Anticommuting sets for the transverse-field Ising model on an infinite decorated chain of three sites per cell

Each site has a spin ½ with Pauli matrices X, Y, Z, and a string is a product of these. H is the sum of h over all shifts of the site numbers by multiples of 3. Enclose the ground-state energy per cell, e₀, for
  (a) h = 2Z₁Z₂ + 4Z₁Z₄ + 4Z₂Z₃ + Z₃Z₄ + 2Z₃Z₆ − 4X₁ − 2X₂ − 4X₃
  (b) h = −Z₁Z₂ − 2Z₁Z₄ − 2Z₂Z₃ − Z₃Z₄ − Z₃Z₆ − 4X₁ − 5X₂ − 4X₃
  (c) h = −2Z₁Z₂ − 2Z₁Z₄ − 2Z₂Z₃ − 3Z₃Z₄ − 3Z₃Z₆ − X₁ − X₂ − X₃

Bounds are rounded outwards (lower ones down, upper ones up). Percentages come from the rounded numbers as printed.

(a) Giving each term its own lowest eigenvalue, e₀ ≥ −23. After averaging the state over shifts, a string and its shifts have the same mean. These terms anticommute:
  Z₁Z₂ with X₁, X₂
  Z₁Z₄ with X₁, X₄
  Z₂Z₃ with X₂, X₃
  Z₃Z₄ with X₃, X₄
  Z₃Z₆ with X₃, X₆
A sum Σ aP of mutually anticommuting strings squares to Σ a², so it is at least −√(Σ a²). Splitting the terms into such groups,
  −4X₁ + 4Z₁Z₄ ≥ −√(16 + 16) = −4√2
  −2X₂ + 2Z₁Z₂ ≥ −√(4 + 4) = −2√2
  −4X₃ + 4Z₂Z₃ ≥ −√(16 + 16) = −4√2
  Z₃Z₄ + 2Z₃Z₆ ≥ −3 (term by term)
and e₀ ≥ −3 − 10√2 ≥ −17.1422.

Putting a = ⟨P⟩ gives Σ⟨P⟩² ≤ 1 on any such set. These inequalities can be added with weights, even where the sets overlap. The weighted sets
  1 × {Z₁Z₂, X₁}
  1 × {Z₁Z₂, X₂}
  2 × {Z₂Z₃, X₂}
  2 × {Z₂Z₃, X₃}
  4 × {Z₁Z₄, X₁}
  1 × {Z₃Z₄, X₃}
  2 × {Z₃Z₆, X₃}
add up to 2⟨Z₁Z₂⟩² + 4⟨Z₁Z₄⟩² + 4⟨Z₂Z₃⟩² + ⟨Z₃Z₄⟩² + 2⟨Z₃Z₆⟩² + 5⟨X₁⟩² + 3⟨X₂⟩² + 5⟨X₃⟩² ≤ 13. By Cauchy–Schwarz, with each squared coupling divided by its coefficient in that sum,
  ⟨h⟩² ≤ 13·(4/2 + 16/4 + 16/4 + 1 + 4/2 + 16/5 + 4/3 + 16/5) = 4043/15,
so e₀ ≥ −16.4175.

For an upper bound, start from the uniform mixture with Z₁Z₂ = Z₂Z₃ = Z₁Z₄ = −1, repeated every three sites. With c = cos θ and s = sin θ, U = exp(iθG/2) has U†PU = cP + i·sPG if P anticommutes with G. Apply U, with all its repeats, in turn for
  G = Z₂Y₃, c₁ = 12/13, s₁ = 5/13
  G = Y₁Z₂, c₂ = 12/13, s₂ = 5/13
  G = Z₁Y₂, c₃ = 24/25, s₃ = 7/25
Only products of the fixed strings have nonzero means in the starting state, so ⟨Z₁Z₂⟩ = −c₂c₃ = −288/325, ⟨Z₁Z₄⟩ = −c₂² = −144/169, ⟨Z₂Z₃⟩ = −c₁c₃ = −288/325, ⟨Z₃Z₄⟩ = −c₁c₂ = −144/169, ⟨Z₃Z₆⟩ = −c₁² = −144/169, ⟨X₁⟩ = s₂c₃ = 24/65, ⟨X₂⟩ = c₂s₃ = 84/325, ⟨X₃⟩ = s₁ = 5/13. This gives ⟨h⟩ = 2·(−288/325) + 4·(−144/169) + 4·(−288/325) − 144/169 + 2·(−144/169) − 4·(24/65) − 2·(84/325) − 4·(5/13) ≤ −14.8137.

Hence −16.4175 ≤ e₀ ≤ −14.8137, a gap of 11% of the trial energy's depth below the spectrum's mean (at 0). A ring of 12 sites gives −14.992 (uncertified).

(b) Term by term, e₀ ≥ −20. Grouping the terms,
  −4X₁ − 2Z₁Z₄ ≥ −√(16 + 4) = −2√5
  −5X₂ − 2Z₂Z₃ ≥ −√(25 + 4) = −√29
  −4X₃ − Z₃Z₄ ≥ −√(16 + 1) = −√17
  −Z₁Z₂ − Z₃Z₆ ≥ −2 (term by term)
and e₀ ≥ −2 − 2√5 − √17 − √29 ≥ −15.9805.

The weighted sets
  1 × {Z₁Z₂, X₂}
  2 × {Z₂Z₃, X₂}
  2 × {Z₁Z₄, X₁}
  1 × {Z₃Z₄, X₃}
  1 × {Z₃Z₆, X₃}
add up to ⟨Z₁Z₂⟩² + 2⟨Z₁Z₄⟩² + 2⟨Z₂Z₃⟩² + ⟨Z₃Z₄⟩² + ⟨Z₃Z₆⟩² + 2⟨X₁⟩² + 3⟨X₂⟩² + 2⟨X₃⟩² ≤ 7. By Cauchy–Schwarz,
  ⟨h⟩² ≤ 7·(1 + 4/2 + 4/2 + 1 + 1 + 16/2 + 25/3 + 16/2) = 658/3,
so e₀ ≥ −14.8100.

For an upper bound, take the state (unnormalized, with Z = 1 on ↑), repeated every three sites:
  6|↑↑↑⟩ + 3|↑↑↓⟩ + 3|↑↓↑⟩ + 2|↑↓↓⟩ + 4|↓↑↑⟩ + 2|↓↑↓⟩ + 3|↓↓↑⟩ + 2|↓↓↓⟩ on sites 2, 3 and 4, with ⟨X₂⟩ = 86/91, ⟨Z₂⟩ = ⟨Z₂Z₃⟩ = 25/91, ⟨X₃⟩ = 80/91, ⟨Z₃⟩ = 3/7, ⟨X₄⟩ = 76/91, ⟨Z₄⟩ = 7/13, ⟨Z₃Z₄⟩ = 29/91
A term's mean is the product of its parts' means in the blocks. This gives ⟨h⟩ = −(7/13)·(25/91) − 2·(7/13)·(7/13) − 2·(25/91) − 29/91 − (3/7)·(3/7) − 4·(76/91) − 5·(86/91) − 4·(80/91) ≤ −13.3620.

Hence −14.8100 ≤ e₀ ≤ −13.3620, a gap of 11% of the trial energy's depth below the spectrum's mean (at 0). A ring of 12 sites gives −13.751.

(c) Term by term, e₀ ≥ −15. Grouping the terms,
  −X₂ − 2Z₁Z₂ ≥ −√(1 + 4) = −√5
  −X₃ − 3Z₃Z₆ ≥ −√(1 + 9) = −√10
  −X₄ − 3Z₃Z₄ ≥ −√(1 + 9) = −√10
  −2Z₂Z₃ − 2Z₁Z₄ ≥ −4 (term by term)
and e₀ ≥ −4 − √5 − 2√10 ≥ −12.5607.

The weighted sets
  2 × {Z₁Z₂, X₂}
  2 × {Z₂Z₃, X₂}
  2 × {Z₁Z₄, X₁}
  1 × {Z₃Z₄, X₃}
  2 × {Z₃Z₄, X₄}
  3 × {Z₃Z₆, X₃}
add up to 2⟨Z₁Z₂⟩² + 2⟨Z₁Z₄⟩² + 2⟨Z₂Z₃⟩² + 3⟨Z₃Z₄⟩² + 3⟨Z₃Z₆⟩² + 4⟨X₁⟩² + 4⟨X₂⟩² + 4⟨X₃⟩² ≤ 12. By Cauchy–Schwarz,
  ⟨h⟩² ≤ 12·(4/2 + 4/2 + 4/2 + 9/3 + 9/3 + 1/4 + 1/4 + 1/4) = 153,
so e₀ ≥ −3√17 ≥ −12.3694.

For an upper bound, take the state, repeated every three sites:
  |↑↓↓⟩ + 7|↓↓↓⟩ on sites 2, 3 and 4, with ⟨X₂⟩ = 7/25, ⟨Z₂⟩ = −24/25, ⟨X₃⟩ = ⟨X₄⟩ = 0, ⟨Z₃⟩ = ⟨Z₄⟩ = −1, ⟨Z₂Z₃⟩ = 24/25, ⟨Z₃Z₄⟩ = 1
This gives ⟨h⟩ = −2·(−1)·(−24/25) − 2·(−1)·(−1) − 2·(24/25) − 3 − 3·(−1)·(−1) − 7/25 = −12.12.

Hence −12.3694 ≤ e₀ ≤ −12.12, a gap of 2.1% of the trial energy's depth below the spectrum's mean (at 0). A ring of 12 sites gives −12.225.